Raising a lower bound with T1 and T2 operators, a few at a time: one C–N π bond and one N–H σ bond of protonated hydrogen cyanide with its N–H4 bond stretched to 1.30 Å

Protonated hydrogen cyanide (CH₂N⁺, SMILES C#[NH+]), with its N–H4 bond stretched from 1.02 to 1.30 Å. Bond lengths in Å: C–N 1.13. We keep 4 electrons in 4 localized RHF/def2-SVP orbitals, and freeze the other 10. Filled in the mean field: 1 = σ(N–H4), 2 = π(C–N). Empty: 3 = π*(C–N), 4 = σ*(N–H4).

Let a_p and b_p remove an up and a down electron from orbital p, and E_pq = a_p†a_q + b_p†b_q. Then H = Σ h_pq E_pq + ½ Σ (pq|rs) (E_pq E_rs − δ_qr E_ps) is defined by these rounded integrals, with h_pq = h_qp and (pq|rs) = (qp|rs) = (rs|pq). Any others are set to zero. That can drop small repulsion integrals. With that and the rounding, this H is only a model of the active space. Energies are in millihartree.
h11 = −2708, h22 = −2297, h33 = −1766, h44 = −1780, h14 = −308, h23 = 332
(11|11) = 720, (11|22) = 471, (11|33) = 429, (11|44) = 598, (22|22) = 562, (22|33) = 530, (22|44) = 366, (33|33) = 554, (33|44) = 334, (44|44) = 651
(12|12) = 33, (13|13) = 35, (14|14) = 150, (23|23) = 150, (24|24) = 12, (34|34) = 13
(11|14) = 96, (11|23) = −152, (22|14) = 115, (22|23) = −60, (33|14) = 104, (33|23) = 4, (44|14) = −37, (44|23) = −109
(12|13) = −31, (12|24) = 18, (12|34) = −18, (13|24) = −17, (13|34) = 20, (14|23) = −52, (24|34) = −12

E₀ is the lowest energy of this finite-basis H for 4 electrons with total spin 0. ⟨H⟩ is linear in the moments γ_pq = ⟨E_pq⟩ and Γ(pq|rs) = ⟨E_pq E_rs⟩ − δ_qr γ_ps, the spin-free one- and two-electron reduced density matrices (RDMs). As H is real, we can take the state to be real, with γ_pq = γ_qp and Γ(pq|rs) = Γ(rs|pq) = Γ(qp|sr). Minimizing ⟨H⟩ over all values of the moments that meet a chosen set of necessary conditions is a semidefinite program, and gives a lower bound (the variational 2-RDM method, or bootstrap).

Our operators are the excitations E_pq, the triplet excitations M_pq = √6 b_p†a_q, the singlet pairs S_pq = b_q a_p + b_p a_q, the triplet pairs T_pq = √6 a_q a_p, the hole pairs S† and T†, and c_p = √2 a_p and c†. The square roots only clear fractions. Averaging a state over all directions of its spin leaves γ and Γ unchanged, so we always do so, for trial states too. Then γ and Γ determine the averages of our operators' products, through ⟨a_p†a_q⟩ = γ_pq/2, ⟨a_p†b_r†b_s a_q⟩ = [2Γ(pq|rs) + Γ(ps|rq)]/6 and ⟨a_p†a_r†a_s a_q⟩ = [Γ(pq|rs) − Γ(ps|rq)]/6, and the same with a and b exchanged.

The N-representability conditions that we impose are:
- Sum rules, two for the number of electrons and one for the total spin: Σ γ_pp = 4, Σ_r Γ(pq|rr) = 3γ_pq and Σ_r Γ(pr|rq) = 0.
- The square O†O has ⟨O†O⟩ ≥ 0 for every real combination O of the operators in a chosen basis, so that their moment matrix ⟨A†B⟩ is positive semidefinite. It has a block for each type of operator, and the constant 1 counts as type E. Complete blocks give the P (S, T), Q (S†, T†) and G (E, M) conditions.

For a cubic operator O, the three-body terms cancel in the anticommutator {O†, O} = O†O + OO†, which we take as its square. So ⟨{O†, O}⟩ ≥ 0 is one more condition on the same moments (Erdahl). Cubic operators in the basis get blocks of their own, with entries ⟨{A†, B}⟩. The blocks Ec and Ma hold the products E_pq c_r (spin 1/2) and M_pq a_r (spin 3/2), and if complete they give the T2 condition. Sc and Ta hold S_pq c_r (spin 1/2) and T_pq a_r (spin 3/2), and give T1. Not all are independent, as S_pq c_r + S_qr c_p + S_rp c_q = 0.

This H is small enough to diagonalize, so we do that first. To make a trial state, we take the main kets of the exact lowest state, and optimize and round their amplitudes. This trial state, which we don't normalize, gives an upper bound. In its kets, pq creates the singlet pair a_p†b_q† + a_q†b_p†, and pp creates a_p†b_p†.
ψ = 500|11 22⟩ − 82|11 33⟩ − 53|22 44⟩ − 13|12 34⟩ + 10|33 44⟩ − 9|14 22⟩ − 9|22 33⟩ + 8|11 23⟩ + 6|14 23⟩ − 3|11 44⟩ + 2|23 44⟩
Its energy is U ≈ −6956.748, and its correlation energy, counted from its first ket, is 47. The orbitals hold 1.97, 1.94, 0.06 and 0.03 electrons. By the gap we mean U minus the lower bound, and by a gain or loss a rise or fall of the lower bound. We also use E₀ to judge our progress and decide when to stop.

We start with every linear and quadratic operator in the basis. The bound is then −6958.979.

At each step we look for single operators or small groups that would rule out the current minimizer, and shortlist them, mainly by cheap estimates that use ψ. We try each candidate by solving again, and keep the one that raises the bound most per operator. Those that we show or work through are picked afterwards: the winner, and a sample that favours large gains and violations. Choices are made before rounding, and ties or very near ties are broken arbitrarily. Gains, losses and computed bounds follow from the rounded gaps, so a very small gain or loss shows as zero. Moments, matrix entries, weights and other diagnostics are each rounded from unrounded values, so they can disagree in the last digits, or show as zero when small. Numbers are computed in floating point unless they are called proved. Proved bounds are rounded outwards, and the windows between them come from the printed numbers, as do percentages. By the minimizer we mean the optimal moments, taken near their analytic centre if they aren't unique.

If a square averages to −v at the minimizer, forcing it up to zero should raise the bound by about kv²/2, where k is its stiffness. A new operator often gains more than that, since it allows other squares too. One extra solve gives the stiffness of every square: 1/k = gᵀ(∇²Φ)⁻¹g, where g is the gradient of that average with respect to the independent moments, and Φ = −μ Σ log det is the interior-point solver's barrier, summed over the blocks and scalar inequalities, at the central path's point with μ = gap/200.

Step 1. The gap is 2.231. We try 22 candidates, and show 7.
(a) The minimizer has Γ(12|34) = 0.038 (0.034 in ψ; coefficient −36 in ⟨H⟩, counting every term with this moment) and Γ(14|41) = 0.0024 (0.0010 in ψ; coefficient 150 in ⟨H⟩). For A = M11a4 and B = M21a3,
⟨{A†, A}⟩ = 3γ11 − 3Γ(11|11) − Γ(11|44) − 2Γ(14|41) = 0.000
⟨{A†, B}⟩ = −2Γ(12|34) − Γ(14|32) = −0.046, ⟨{B†, B}⟩ = 3γ22 − 2Γ(11|22) + Γ(11|33) − Γ(12|21) − Γ(13|31) − 2Γ(22|33) − Γ(23|32) = 0.22
So O = A + 0.2B has ⟨{O†, O}⟩ = −0.010, against 0.0005 in ψ.
Adding M11a4 and M21a3 would give the enlarged matrix the lowest eigenvalue −0.0090, whose eigenvector's square has stiffness 54000, which suggests a gain of 2.2. They gain 0.838, though neither helps alone.
(b) The minimizer has Γ(12|34) = 0.038 (0.034 in ψ; coefficient −36 in ⟨H⟩) and Γ(11|33) = 0.105 (0.108 in ψ). For A = S12c3 and B = S22c4,
⟨{A†, A}⟩ = 4 − 2γ11 − 2γ22 − 2γ33 + 2Γ(11|22) + Γ(11|33) + 2Γ(12|21) + Γ(22|33) = 0.009
⟨{A†, B}⟩ = 2Γ(12|34) = 0.076, ⟨{B†, B}⟩ = 8 − 8γ22 − 4γ44 + 4Γ(22|22) + 4Γ(22|44) = 0.29
So O = A − 0.3B has ⟨{O†, O}⟩ = −0.011, against 0.0023 in ψ.
Adding S12c3 and S22c4 would give eigenvalue −0.010 and stiffness 26000, so we expect 1.3. They gain 0.824, though neither helps alone.
Gains from other candidates: E13c2 and E31c2 → 0.482; E21c4 and E34c4 → 0.743; S13c2 → 0.264; S24c3 → 0.003; S34c1 and S44c2 → 0.460.
We keep M11a4 and M21a3.

The dual solution is a certificate: it writes ⟨H⟩ as the bound plus nonnegative terms, such as weighted squares. A term's slack is its value in ψ, so the slacks add up to the gap and show where the bound, or ψ, falls short. In a tight certificate, an operator's square can therefore have a large weight only if the operator nearly annihilates ψ. A certificate's split into squares isn't unique, so squares that we quote in different places can come from different splits.

Step 2. The gap is 1.393. We try 22 candidates.
Terms with most slack, taking at most one from each block: the square of E33 + E22 + 0.68 E14 − 1.99 + … with weight 209 has 0.37; the square of S11† + 0.38 S14† + 0.1 S44† − 0.1 S23† + … with weight 128 has 0.12.
As a check, we then solve for each operator not yet in block Ma, with these gains: M11a2 → 0.000; M11a3 → 0.000; M12a3 → 0.526; M12a4 → 0.000; M13a4 → 0.000; M21a2 → 0.088; M21a4 → 0.000; M22a3 → 0.000; M22a4 → 0.078; M23a4 → 0.008; M31a2 → 0.010; M31a3 → 0.054; M31a4 → 0.000; M32a3 → 0.000; M32a4 → 0.008; M33a4 → 0.078; M41a2 → 0.000; M41a3 → 0.000; M41a4 → 0.010; M42a3 → 0.016; M42a4 → 0.000; M43a4 → 0.000.
The best of these is also the best of our candidates. We keep M12a3, which takes two electrons from π(C–N) and π*(C–N) and puts one into σ(N–H4). Since M12a3 puts an electron into the nearly full σ(N–H4), and its adjoint puts an electron into the nearly full π(C–N), both nearly annihilate ψ, and its square averages to only 0.0021 there. The new certificate has M12a3 in the square of M12a3 + 0.12 M21a3 + 0.04 M11a4, with weight 126, and its cross terms with M12a3 supply −10 of the coefficient −34 of Γ(13|42) in ⟨H⟩.

Step 3. The gap is 0.867. We try 22 candidates, and show 6.
Terms with most slack: the square of E23 + 0.69 E33 + 0.66 E22 − 1.26 + … with weight 178 has 0.25; the square of S33 + 0.58 S23 − 0.3 S44 + 0.25 S14 + … with weight 34 has 0.10.
The minimizer has γ44 = 0.0295 (0.0274 in ψ). For A = S44c1,
⟨{A†, A}⟩ = 8 − 4γ11 − 8γ44 + 4Γ(11|44) + 4Γ(44|44) = −0.0039
So O = A has ⟨{O†, O}⟩ = −0.0039, against 0.0028 in ψ.
Adding S44c1 would give eigenvalue −0.0039 and stiffness 4300, so we expect 0.033. It gains 0.019.
Other candidates:
add | lowest eigenvector of the enlarged matrix | eigenvalue −v | eigenvector's square in ψ | k | kv²/2 | gain
M21a2 | 0.8 M11a4 + 0.6 M21a2 + 0.2 M12a3 + 0.2 M21a3 | −0.0036 | 0.00087 | 11000 | 0.071 | 0.083
M22a4 | 0.9 M22a4 − 0.2 M21a3 + 0.2 M12a3 + 0.1 M11a4 | −0.0022 | 0.0015 | 9400 | 0.023 | 0.041
M31a2 | M12a3 − 0.06 M21a3 + 0.04 M31a2 − 0.03 M11a4 | −0.0027 | 0.0016 | 11000 | 0.040 | 0.106
S22c1, S34c2, S44c1 | 0.9 S44c1 − 0.4 S34c2 − 0.017 S22c1 | −0.0083 | 0.00062 | 6100 | 0.21 | 0.151
S22c3 | S22c3 | −0.0030 | 0.0028 | 3400 | 0.015 | 0.011
We keep M31a2, which takes two electrons from σ(N–H4) and π(C–N) and puts one into π*(C–N). To see why M12a3 and M31a2 go together, note that M12a3|22 33⟩ = M31a2|11 22⟩. These kets have amplitudes −9 and 500 in ψ, so they cancel in M12a3 + 0.018 M31a2. Its square averages to 0.00018 in ψ, against 0.0021 for M12a3 alone. The new certificate has M31a2 in the square of M12a3 − 0.46 M11a4 + 0.014 M31a2 + …, with weight 112, and its cross terms with M31a2 supply 9.3 of the coefficient 35 of Γ(13|13) in ⟨H⟩.

Step 4. The gap is 0.761. We try 22 candidates, and show 11.
(a) The minimizer has γ44 = 0.0297 (0.0274 in ψ). For A = S44c1 and B = S34c2,
⟨{A†, A}⟩ = 8 − 4γ11 − 8γ44 + 4Γ(11|44) + 4Γ(44|44) = −0.005
⟨{A†, B}⟩ = 2Γ(12|43) = 0.009, ⟨{B†, B}⟩ = 4 − 2γ22 − 2γ33 − 2γ44 + Γ(22|33) + Γ(22|44) + 2Γ(33|44) + 2Γ(34|43) = 0.02
So O = A − 0.3B has ⟨{O†, O}⟩ = −0.0086, against 0.00069 in ψ.
Adding S34c2 and S44c1 would give eigenvalue −0.0081 and stiffness 5100, so we expect 0.17. They gain 0.111, and separately they gain 0.000 and 0.025.
(b) The minimizer has γ44 = 0.0297 (0.0274 in ψ). For A = S44c1,
⟨{A†, A}⟩ = 8 − 4γ11 − 8γ44 + 4Γ(11|44) + 4Γ(44|44) = −0.0048
So O = A has ⟨{O†, O}⟩ = −0.0048, against 0.0028 in ψ.
Adding S44c1 would give eigenvalue −0.0048 and stiffness 3600, so we expect 0.041. It gains 0.025.
(c) The minimizer has Γ(33|44) = 0.0091 (0.0059 in ψ) and Γ(22|44) = 0.0501 (0.0487 in ψ). For A = M42a3,
⟨{A†, A}⟩ = 3γ44 + Γ(22|33) − 2Γ(22|44) − Γ(23|32) − Γ(24|42) − 2Γ(33|44) − Γ(34|43) = −0.0036
So O = A has ⟨{O†, O}⟩ = −0.0036, against 0.0021 in ψ.
Adding M42a3 would give eigenvalue −0.0038 and stiffness 5800, so we expect 0.042. It gains 0.084.
Gains from other candidates: M21a2 → 0.084; M21a4 → 0.026; M31a3 → 0.068; M31a3, M32a4 and M33a4 → 0.225; S12c4 and S22c3 → 0.108; S14c2 and S22c3 → 0.106; S22c3 → 0.026; S23c4 and S44c1 → 0.106.
We keep M42a3, which takes two electrons from π(C–N) and π*(C–N) and puts one into σ*(N–H4). Since M42a3 takes an electron from the nearly empty π*(C–N), and its adjoint takes an electron from the nearly empty σ*(N–H4), both nearly annihilate ψ, and its square averages to only 0.0021 there. The new certificate has M42a3 in the square of M12a3 − 0.62 M42a3 − 0.61 M11a4 − 0.06 M21a3 + …, with weight 75, and its cross terms with M42a3 supply 186 of the coefficient 230 of Γ(14|22) in ⟨H⟩.

Step 5. The gap is 0.677. We try 23 candidates, and show 8.
(a) The minimizer has γ44 = 0.0289 (0.0274 in ψ). For A = S44c1 and B = S23c4,
⟨{A†, A}⟩ = 8 − 4γ11 − 8γ44 + 4Γ(11|44) + 4Γ(44|44) = 0
⟨{A†, B}⟩ = −2Γ(12|43) − 2Γ(13|42) = −0.0079, ⟨{B†, B}⟩ = 4 − 2γ22 − 2γ33 − 2γ44 + 2Γ(22|33) + Γ(22|44) + 2Γ(23|32) + Γ(33|44) = 0.012
So O = A + 0.5B has ⟨{O†, O}⟩ = −0.0049, against 0.0011 in ψ.
Adding S23c4 and S44c1 would give eigenvalue −0.0039 and stiffness 10000, so we expect 0.076. They gain 0.067, though neither helps alone.
(b) The minimizer has γ44 = 0.0289 (0.0274 in ψ). For A = S44c1 and B = S34c2,
⟨{A†, A}⟩ = 8 − 4γ11 − 8γ44 + 4Γ(11|44) + 4Γ(44|44) = 0
⟨{A†, B}⟩ = 2Γ(12|43) = 0.0087, ⟨{B†, B}⟩ = 4 − 2γ22 − 2γ33 − 2γ44 + Γ(22|33) + Γ(22|44) + 2Γ(33|44) + 2Γ(34|43) = 0.018
So O = A − 0.4B has ⟨{O†, O}⟩ = −0.0041, against 0.00064 in ψ.
Adding S34c2 and S44c1 would give eigenvalue −0.0035 and stiffness 22000, so we expect 0.13. They gain 0.074, though neither helps alone.
(c) The minimizer has Γ(12|24) = 0.0318 (0.0290 in ψ; coefficient 36 in ⟨H⟩). For A = M11a4, B = M21a2 and C = M21a3,
⟨{A†, A}⟩ = 3γ11 − 3Γ(11|11) − Γ(11|44) − 2Γ(14|41) = 0.0077
⟨{A†, B}⟩ = −2Γ(12|24) − Γ(14|22) = −0.0022, ⟨{B†, B}⟩ = 3γ22 − Γ(11|22) − 2Γ(12|21) − 3Γ(22|22) = 0.005
⟨{A†, C}⟩ = −2Γ(12|34) − Γ(14|32) = −0.041, ⟨{B†, C}⟩ = Γ(11|23) − Γ(12|31) − 3Γ(22|23) = −0.013, ⟨{C†, C}⟩ = 3γ22 − 2Γ(11|22) + Γ(11|33) − Γ(12|21) − Γ(13|31) − 2Γ(22|33) − Γ(23|32) = 0.22
So O = A + 0.6B + 0.2C has ⟨{O†, O}⟩ = −0.0039, against 0.0010 in ψ.
Adding M21a2 would give eigenvalue −0.0046 and stiffness 7900, so we expect 0.084. It gains 0.110.
Gains from other candidates: M31a3 → 0.129; M31a3, M32a4 and M33a4 → 0.263; M32a4 → 0.090; M33a4 → 0.039; S14c2 and S22c3 → 0.065.
We keep M31a3, which takes two electrons from σ(N–H4) and π*(C–N) and puts one into π*(C–N).

Step 6. The gap is 0.548. We try 22 candidates, and show 8.
Terms with most slack: the square of E23 − 0.4 E14 + 0.31 E33 − 0.35 + … with weight 256 has 0.24; the square of M11a4 + 0.22 M21a3 − 0.21 M42a3 + 0.13 M12a3 + … with weight 142 has 0.05.
The minimizer has Γ(14|22) = −0.0616 (−0.0597 in ψ; coefficient 230 in ⟨H⟩) and Γ(13|34) = −0.0010 (−0.0001 in ψ; coefficient 40 in ⟨H⟩). For A = S13c2, B = S34c2 and C = S33c1,
⟨{A†, A}⟩ = 4 − 2γ11 − 2γ22 − 2γ33 + Γ(11|22) + 2Γ(11|33) + 2Γ(13|31) + Γ(22|33) = 0.0006
⟨{A†, B}⟩ = −2γ14 + 2Γ(13|34) + Γ(14|22) + 2Γ(14|33) = −0.0001, ⟨{B†, B}⟩ = 4 − 2γ22 − 2γ33 − 2γ44 + Γ(22|33) + Γ(22|44) + 2Γ(33|44) + 2Γ(34|43) = 0.0176
⟨{A†, C}⟩ = 2γ23 + 2Γ(12|31) − 2Γ(23|33) = 0.0098, ⟨{B†, C}⟩ = 2Γ(12|34) = 0.071, ⟨{C†, C}⟩ = 8 − 4γ11 − 8γ33 + 4Γ(11|33) + 4Γ(33|33) = 0.298
So O = A + 0.9B − 0.2C has ⟨{O†, O}⟩ = −0.0029, against 0.0014 in ψ.
Adding S13c2, S33c1 and S34c2 would give eigenvalue −0.0018 and stiffness 16000, so we expect 0.026. They gain 0.027, though none of them helps alone.
Other candidates:
add | eigenvector | −v | in ψ | k | kv²/2 | gain
M12a4, M21a4 | M21a4 + 0.1 M12a4 | −0.00063 | 0.00017 | 17000 | 0.003 | 0.008
M21a2 | 0.7 M21a2 + 0.5 M11a4 − 0.5 M12a3 + 0.1 M31a3 + … | −0.00071 | 0.00023 | 29000 | 0.007 | 0.027
M21a2, M32a4, M33a4 | 0.5 M31a3 + 0.5 M33a4 − 0.4 M11a4 + 0.3 M12a3 + … | −0.0044 | 0.00016 | 6400 | 0.062 | 0.220
M32a4 | 0.7 M31a3 − 0.6 M11a4 + 0.4 M12a3 − 0.2 M32a4 + … | −0.0024 | 0.00036 | 18000 | 0.052 | 0.071
M32a4, M33a4 | 0.6 M31a3 + 0.6 M33a4 − 0.4 M11a4 + 0.3 M12a3 + … | −0.0040 | 0.00009 | 7700 | 0.062 | 0.134
S11c3, S14c2, S22c3 | 0.9 S22c3 − 0.4 S14c2 − 0.2 S11c3 | −0.0013 | 0.00023 | 5400 | 0.005 | 0.010
S11c3, S22c3 | S22c3 − 0.1 S11c3 | −0.00084 | 0.00023 | 9400 | 0.003 | 0.008
We keep M21a2, M32a4 and M33a4. The new certificate has M32a4 in the square of M31a3 + 0.8 M33a4 − 0.41 M11a4 − 0.31 M32a4 − 0.3 M21a2 + …, with weight 55, and its cross terms with M32a4 supply −24 of the coefficient −36 of Γ(12|34) in ⟨H⟩.

Step 7. The gap is 0.328. We try 11 candidates, and show 5.
Slack in each block or other part of the certificate, leaving out any that rounds to zero: E 0.173, M 0.027, S 0.097, S† 0.006, Ma 0.025.
Terms with most slack: the square of E14 − 0.27 E23 − 0.14 E33 + 0.12 E41 + … with weight 341 has 0.16; the square of S33 − 0.24 S44 + 0.23 S23 + 0.16 S22 + … with weight 124 has 0.05.
The minimizer has Γ(22|44) = 0.0509 (0.0487 in ψ). For A = M42a3, B = M32a4, C = M33a4 and D = M23a4,
⟨{A†, A}⟩ = 3γ44 + Γ(22|33) − 2Γ(22|44) − Γ(23|32) − Γ(24|42) − 2Γ(33|44) − Γ(34|43) = 0.00195
⟨{A†, B}⟩ = −3Γ(34|34) = −0.01739, ⟨{B†, B}⟩ = 3γ33 − 2Γ(22|33) + Γ(22|44) − Γ(23|32) − Γ(24|42) − 2Γ(33|44) − Γ(34|43) = 0.2235
⟨{A†, C}⟩ = 3Γ(24|34) = −0.00014, ⟨{B†, C}⟩ = −3Γ(23|33) + Γ(23|44) − Γ(24|43) = 0.0106, ⟨{C†, C}⟩ = 3γ33 − 3Γ(33|33) − Γ(33|44) − 2Γ(34|43) = 0.0039
⟨{A†, D}⟩ = 3Γ(24|24) = −0.0348, ⟨{B†, D}⟩ = −3Γ(23|23) = 0.949, ⟨{C†, D}⟩ = 3γ23 − 3Γ(23|33) − 2Γ(23|44) − Γ(24|43) = 0.099, ⟨{D†, D}⟩ = 3γ22 − 2Γ(22|33) − 2Γ(22|44) − Γ(23|32) − Γ(24|42) + Γ(33|44) − Γ(34|43) = 5.74
So O = A + 0.2B + 0.2C − 0.03D has ⟨{O†, O}⟩ = −0.00044, against 0.000077 in ψ.
Adding M23a4 would give eigenvalue −0.00062 and stiffness 49000, so we expect 0.009. It gains 0.022.
Other candidates:
add | eigenvector | −v | in ψ | k | kv²/2 | gain
M22a3, M32a3, M41a3 | M32a3 − 0.2 M22a3 + 0.2 M41a3 | −0.00032 | 0.00066 | 86000 | 0.004 | 0.007
M41a3, M42a4, M43a4 | 0.8 M42a4 + 0.5 M43a4 − 0.2 M41a3 | −0.00037 | 0.0020 | 12000 | 0.001 | 0.001
S11c3, S22c3 | S22c3 − 0.1 S11c3 | −0.00063 | 0.00019 | 83000 | 0.016 | 0.020
S13c4, S24c1 | 0.8 S13c4 + 0.5 S24c1 | −0.00011 | 0.0014 | 45000 | <0.001 | 0.001
We keep M23a4, which takes two electrons from π*(C–N) and σ*(N–H4) and puts one into π(C–N).

Step 8. The gap is 0.306. We try 9 candidates, and show 4.
Gains from some candidates: M13a4, M32a3, M41a3, M42a4 and M43a4 → 0.032; M13a4, M41a3, M42a4 and M43a4 → 0.027; S11c2, S14c2, S24c1, S34c1 and S44c2 → 0.036; S11c2, S24c1, S34c1 and S44c2 → 0.023.
A larger group can help where its members can't. So when progress is slow, we may also add many of a block's operators at once, and repeatedly drop those that the certificate needs least. Of the groups along the way that are small enough for one step (never over 14) and keep over 15% of the gain that the pruning starts with, we take the one that gains most per operator. Blocks that are hardly violated or lack fewer than four operators are left out. A dash means that the operators added gain too little to be worth pruning, or that pruning left no such group.
block | lowest eigenvalue if complete | missing operators | gain from all | group left by pruning | its gain | per operator
Ec | −0.0022 | 64 | 0.274 | – | – | –
Ma | −0.0037 | 14 | 0.120 | M13a4, M41a2, M41a3, M42a4 | 0.056 | 0.014
Sc | −0.0039 | 24 | 0.120 | S11c3, S12c4, S14c3, S34c1, S44c2, S44c3 | 0.100 | 0.017
We keep S11c3, S12c4, S14c3, S34c1, S44c2 and S44c3.

Step 9. The gap is 0.206. We try 10 candidates, and show 7.
Slack by part: E 0.106, M 0.003, S 0.017, S† 0.068, Ma 0.009, Sc 0.003.
Terms with most slack: the square of E14 − 0.6 E23 − 0.15 E32 − 0.31 + … with weight 170 has 0.11; the square of S12† − 0.08 S13† − 0.06 S34† + … with weight 91 has 0.05.
add | eigenvector | −v | in ψ | k | kv²/2 | gain
S11c2 | S14c3 − 0.2 S34c1 + 0.2 S44c2 − 0.011 S11c2 + … | −0.00013 | 0.000007 | 520000 | 0.004 | 0.007
S11c2, S14c2, S33c2 | 0.7 S14c2 + 0.7 S33c2 − 0.3 S12c4 + 0.2 S11c3 + … | −0.00093 | 0.000005 | 26000 | 0.011 | 0.018
S11c2, S24c1, S33c2 | 0.7 S33c2 − 0.5 S24c1 − 0.5 S12c4 − 0.1 S14c3 + … | −0.00058 | 0.000003 | 66000 | 0.011 | 0.018
S14c2 | 0.7 S14c3 + 0.5 S14c2 − 0.4 S12c4 − 0.2 S34c1 + … | −0.00011 | 0.000008 | 410000 | 0.002 | 0.006
S14c2, S33c2 | 0.5 S14c3 − 0.5 S34c1 + 0.4 S33c2 − 0.4 S12c4 + … | −0.00036 | 0.000089 | 96000 | 0.006 | 0.012
S22c3 | 0.7 S14c3 + 0.6 S22c3 − 0.3 S12c4 + 0.1 S34c1 + … | −0.000051 | 0.000016 | 44000 | <0.001 | 0.000
S33c2 | 0.6 S12c4 − 0.5 S33c2 − 0.4 S14c3 + 0.4 S34c1 + … | −0.00023 | 0.000025 | 230000 | 0.006 | 0.008
We keep S33c2, which takes three electrons from π(C–N) and π*(C–N).

Step 10. The gap is 0.198. We try 7 candidates, and show 5.
add | eigenvector | −v | in ψ | k | kv²/2 | gain
S11c2 | 0.6 S14c3 − 0.5 S33c2 + 0.5 S12c4 − 0.018 S11c2 + … | −0.00018 | 0.000001 | 210000 | 0.003 | 0.009
S11c2, S14c2 | 0.6 S14c2 + 0.6 S33c2 − 0.4 S12c4 − 0.3 S14c3 + … | −0.00028 | 0.000002 | 78000 | 0.003 | 0.010
S14c2 | 0.6 S14c3 + 0.6 S14c2 − 0.4 S34c1 + 0.2 S44c2 + … | −0.00011 | 0.000005 | 170000 | 0.001 | 0.004
S22c3 | 0.7 S14c3 + 0.6 S22c3 + 0.3 S33c2 + 0.2 S34c1 + … | −0.000048 | 0.0000039 | 76000 | <0.001 | 0.002
S24c1 | 0.7 S24c1 − 0.6 S14c3 + 0.3 S34c1 − 0.2 S44c2 + … | −0.00010 | 0.000003 | 86000 | <0.001 | 0.004
We keep S11c2, which takes three electrons from σ(N–H4) and π(C–N).

Step 11. The gap is 0.189. We try 4 candidates, and show 3.
Gains from some candidates: S14c2 → 0.001; S22c3 → 0.002; S24c1 → 0.001.
We again try pruning whole blocks.
block | lowest eigenvalue if complete | missing operators | gain from all | group left by pruning | its gain | per operator
Ec | −0.0026 | 64 | 0.157 | E14c1, E23c1, E23c4, E24c3, E31c2, E32c1, E32c4, E33c4, E34c3, E41c1, E41c4, E42c2, E44c4 | 0.027 | 0.0021
Ma | −0.00018 | 14 | 0.003 | – | – | –
Sc | −0.00021 | 16 | 0.003 | – | – | –
We keep E14c1, E23c1, E23c4, E24c3, E31c2, E32c1, E32c4, E33c4, E34c3, E41c1, E41c4, E42c2 and E44c4.

In tables, O combines the new operators, and perhaps some already in the basis, so that its square has a negative average at the minimizer.

Steps 12 to 15, showing only what we keep:
step | gap | add | O | ⟨{O†, O}⟩ | in ψ | gain
12 | 0.162 | E11c1 | (no short one found with round coefficients and a sizeable violation) | – | – | 0.014
13 | 0.148 | E11c4, E22c4, E43c3 | (no short one found with round coefficients and a sizeable violation) | – | – | 0.025
14 | 0.123 | E42c3 | (no short one found with round coefficients and a sizeable violation) | – | – | 0.007
15 | 0.116 | E14c4 | (no short one found with round coefficients and a sizeable violation) | – | – | 0.009

With 37 operators added, the bound is −6956.855 and the gap is 0.107. We stop here, because little is left to gain in this way.

To judge what completing one block would gain, we can add up kv²/2 over the negative eigenvectors that it would have at the last minimizer:
block | lowest eigenvalue | Σ kv²/2 | gain
Ec | −0.00067 | 0.10 | 0.075
Ma | −0.00044 | 0.005 | 0.010
Sc | −0.00052 | 0.005 | 0.010
Ta | 0 | 0 | 0.000
Completing every cubic block would leave a gap of 0.032.

To see which of the first 14 choices still matter, we take each out of the final basis in turn:
operators | gain when added | loss if removed now
M11a4, M21a3 | 0.838 | 0.011
M12a3 | 0.526 | 0.019
M31a2 | 0.106 | 0.021
M42a3 | 0.084 | 0.037
M31a3 | 0.129 | 0.002
M21a2, M32a4, M33a4 | 0.220 | 0.062
M23a4 | 0.022 | 0.015
S11c3, S12c4, S14c3, S34c1, S44c2, S44c3 | 0.100 | 0.095
S33c2 | 0.008 | 0.013
S11c2 | 0.009 | 0.008
E14c1, E23c1, E23c4, E24c3, E31c2, E32c1, E32c4, E33c4, E34c3, E41c1, E41c4, E42c2, E44c4 | 0.027 | 0.082
E11c1 | 0.014 | 0.040
E11c4, E22c4, E43c3 | 0.025 | 0.039
E42c3 | 0.007 | 0.010

A cheaper search takes the candidate with the highest score per operator at each step, without trying the others. Let −v be the lowest eigenvalue that the candidate's block would have at the minimizer, and s the average in ψ of that eigenvector's square. To offset the factors √6, we divide the violations in blocks Ma and Ta by 1.5 before comparing them. From the same start, each score picks up to 16 operators, and stops sooner if it finds no candidate that fits. These are its picks, and the gap after each:
By the violation v: S34c1 and S44c2 → 1.771; S11c2 and S33c2 → 1.098; S13c4 → 0.670; S22c3 → 0.608; S14c2 → 0.507; S11c3 → 0.365; S44c3 → 0.324; S13c2, S23c1, S33c1 and S34c2 → 0.285; S22c1 and S22c4 → 0.214; S44c1 → 0.209.
By the relative violation v/(v + s): S13c2 → 1.967; S44c1 → 1.850; S23c4 → 1.790; S33c1 → 1.664; S24c3 → 0.933; S11c4 → 0.879; S33c4 → 0.668; S22c1 → 0.431; S12c3 → 0.398; S22c4 → 0.306; M12a4 and M21a4 → 0.302; M41a2 → 0.289; M13a4 → 0.287; M11a3 → 0.253; M22a3 → 0.241.
By their product v²/(v + s): S34c1 and S44c2 → 1.771; S11c2 and S33c2 → 1.098; S13c4 → 0.670; S22c3 → 0.608; S14c2 → 0.507; S11c3 → 0.365; S44c3 → 0.324; S13c2, S23c1, S33c1 and S34c2 → 0.285; S22c1 and S22c4 → 0.214; S24c1 → 0.211.
By the estimate kv²/2, capped at gap × v/(v + s): M11a4 and M21a3 → 1.393; M12a3 → 0.867; S22c1, S34c2 and S44c1 → 0.716; M31a3 and M32a4 → 0.557; M21a2 and M31a2 → 0.431; M23a4 → 0.379; M22a4 → 0.328; S33c4 → 0.319; M12a4, M21a4 and M31a4 → 0.287.
The search above, which also added many operators at once and pruned them, left 0.206 after 16 operators.

The sum-of-squares certificate for the conditions that we chose, rounded to rational numbers and verified in exact arithmetic, proves E₀ ≥ −6956.855. These are some of its main squares:
weight | operator | slack
95 | S22† + 0.16 S33† − 0.16 S23† + 0.15 S11† + … | 0.004
272 | E44c4 + 0.68 E34c3 + 0.6 E33c4 + 0.23 E22c4 + … | 0.009
103 | M42a3 − 0.49 M21a2 − 0.2 M33a4 − 0.19 M12a3 + … | 0.0001
57 | S12c4 + 0.86 S34c1 − 0.28 S33c2 − 0.19 S11c3 + … | 0.0002
51 | S14c3 − 0.4 S33c2 + 0.16 S34c1 + 0.13 S44c2 + … | 0.0003
25 | M33a4 − 0.78 M21a2 + 0.68 M12a3 + 0.31 M11a4 + … | 0.001
Note that S22†|11 33⟩ = S33†|11 22⟩. These kets have amplitudes −82 and 500 in ψ, so they cancel in S22† + 0.16 S33†. Its square averages to 0.0003 in ψ, against 0.10 for S22† alone.

With the trial state, we have proved −6956.855 ≤ E₀ ≤ −6956.747, a window of 0.108, or 0.23% of ψ's correlation energy. Our earlier diagonalization gave E₀ ≈ −6956.753, so the lower bound is off by 0.102 and the upper by 0.006.